Heat-bath dynamics of a binary source with two bits of memory

A doubly infinite stationary sequence of bits continues with a 1 after 00, 01, 10 and 11 with probabilities 1/2, 2/3, 3/4 and 1/4. At rate 1 each site is redrawn given all the others. Bound the generator's gap Δ in equilibrium.

All bounds are rounded outwards (lower ones down, upper ones up). The percentage width comes from the printed bounds.

Minus the generator is H = Σhᵢ, with projectors hᵢ = 1 − (conditional average over site i). In each context, with a dot for that site, the odds of 0:1 are
3:1 in 00·00
1:1 in 00·01 10·00
1:3 in 00·10 01·00 10·01
2:1 in 00·11 11·00
1:9 in 01·01 10·10
2:3 in 01·10 10·11 11·01
4:1 in 01·11 11·10
24:1 in 11·11

Path coupling gives Δ ≥ κ if a one-site difference between two copies always heals faster, by κ, than it spreads. It spreads to a neighbour at the difference of that neighbour's two flip rates. The worst contexts, one for each net rate:
context | healing rate | spreading rates at offsets −2,−1,1,2 | net
0111·1101 | 1 | 2/5, 14/25, 7/10, 3/10 | −24/25
1011·1101 | 1 | 3/10, 7/10, 7/10, 3/10 | −1
0011·1110 | 1 | 5/12, 7/10, 14/25, 2/5 | −323/300
0011·1101 | 1 | 5/12, 7/10, 7/10, 3/10 | −67/60
0011·1100 | 1 | 5/12, 7/10, 7/10, 5/12 | −37/30
So it fails.

H² is H plus anticommutators, and only nearby ones can be negative. They obey {hᵢ,hⱼ} ≥ −c(hᵢ + hⱼ), with c the largest canonical correlation below 1 between the two sites, given the rest. The leading cases at each distance, one for each nonzero value:
context | joint weights | c²
00··00 | [[3,1], [1,3]] | 8²/(4·4·4·4) = 1/4
00··01 | [[3,3], [1,9]] | 24²/(6·10·4·12) = 1/5
00··10 | [[2,6], [2,3]] | 6²/(8·5·4·9) = 1/40
01··10 | [[4,36], [36,9]] | 1260²/(40·45·40·45) = 49/100
01··11 | [[8,12], [72,3]] | 840²/(20·75·80·15) = 49/125
10··01 | [[1,1], [1,9]] | 8²/(2·10·2·10) = 4/25
11··11 | [[16,24], [24,1]] | 560²/(40·25·40·25) = 196/625
00·1·00 | [[2,6], [6,3]] | 30²/(8·9·8·9) = 25/144
00·1·01 | [[2,18], [6,9]] | 90²/(20·15·8·27) = 1/8
00·1·10 | [[4,6], [12,3]] | 60²/(10·15·16·9) = 1/6
01·1·01 | [[4,36], [6,9]] | 180²/(40·15·10·45) = 3/25
01·1·10 | [[8,12], [12,3]] | 120²/(20·15·20·15) = 4/25
10·1·01 | [[2,18], [18,27]] | 270²/(20·45·20·45) = 9/100
11·0·11 | [[4,2], [2,3]] | 8²/(6·5·6·5) = 16/225
So c ≤ 0.7 and 5/12 at distances 1 and 2: H² ≥ (1 − 2Σc)H has coefficient −37/30 and fails.

The transfer matrix on 00, 01, 10, 11 is [[6,6,0,0], [0,0,4,8], [3,9,0,0], [0,0,9,3]]/12. From (x − 1)(48x³ + 12x² + 6x − 5) = 0 its top eigenvalue is 1, with left vector (9, 18, 18, 16) and right (1, 1, 1, 1). So P(000) = 9/122, P(001) = 9/122, P(010) = 6/61, P(011) = 12/61, P(100) = 9/122, P(101) = 27/122, P(110) = 12/61, P(111) = 4/61.

Upper bounds. A test function Σₓe^(ikx)uₓ gives Δ ≤ f/S, its Dirichlet form over its variance, per site. Below, [w] is 1 where the string w occurs and 0 elsewhere. For u = [11] at k = 2π/3, f sums probability × rate × |change|² over one direction of each move that contributes: 00(1→0)10 9/244 × 1/4 × 1; 00(1→0)11 3/244 × 2/3 × 1; 10(1→0)10 27/244 × 1/10 × 1; 10(1→0)11 9/244 × 2/5 × 1; 01(1→0)00 9/244 × 1/4 × 1; 01(1→0)01 27/244 × 1/10 × 1; 01(1→0)10 9/244 × 2/5 × 1; 01(1→0)11 3/244 × 4/5 × 1; 11(1→0)00 3/244 × 2/3 × 1; 11(1→0)01 9/244 × 2/5 × 1; 11(1→0)10 3/244 × 4/5 × 1; 11(1→0)11 1/244 × 24/25 × 1. S is the Fourier sum of the covariances at all distances, and both come from unrounded values. The best few distinct bounds from each length of string, with k the best multiple of π/2 or π/3 for each u:
u | mean | covariance at distance 0, 1, … | k | S | f | Δ ≤
[0] | 27/61 | 918/3721, −180/3721, −177/7442 | 2π/3 | 0.4293 | 0.1617 | 0.377
[01] | 18/61 | 774/3721, −324/3721, −99/7442 | 2π/3 | 0.417 | 0.205 | 0.492
[11] | 16/61 | 720/3721, −12/3721, −195/3721 | 2π/3 | 0.3452 | 0.1248 | 0.362
[011] | 12/61 | 588/3721, −144/3721, −144/3721 | 2π/3 | 0.3384 | 0.1576 | 0.466
[101] | 27/122 | 0.172, −729/14884, 189/29768 | 2π/3 | 0.3136 | 0.1223 | 0.390
[0110] | 9/61 | 468/3721, −81/3721, −81/3721, 999/29768 | 2π/3 | 639/2366 | 0.100 | 0.371
Optimizing u on 3, 4, 5, 7, 9 sites (4, 8, 16, 64, 256 parameters, 0.5 s) gives Δ ≤ 0.277, 0.2697, 0.2687, 0.2678, 0.2677 at k = 2π/3.

Lower bounds. Let εₘ be the least nonzero level of m consecutive terms with the worst fixed boundary. Terms more than 2 apart commute, so their products are ≥ 0, and ‖h‖ ≤ 1. Squaring the block and adding its translates, as Knabe did, then gives Δ ≥ (mεₘ − 2²)/(m − 2), which no length below makes positive. A semidefinite program also finds a γ for which H² − γH splits into positive m-term pieces and positive distant products, so Δ ≥ γ.
m | largest matrix | εₘ ≥ | that boundary | unknowns in the program | γ | seconds
3 | 8 | 0.3411 | 01…10 | 96 | 0.205 | 0.07
4 | 16 | 0.3369 | 01…01 | 448 | 0.236 | 0.1
5 | 32 | 0.2789 | 01…10 | 1920 | 0.251 | 2
6 | 64 | 0.2833 | 01…10 | 7936 | 0.2600 | 82
7 | 128 | 0.2886 | 01…01 | – | not run | 0.1
8 | 256 | 0.2720 | 01…10 | – | not run | 0.5

So 0.2600 ≤ Δ ≤ 0.2677, a width of 2.9% of the upper bound.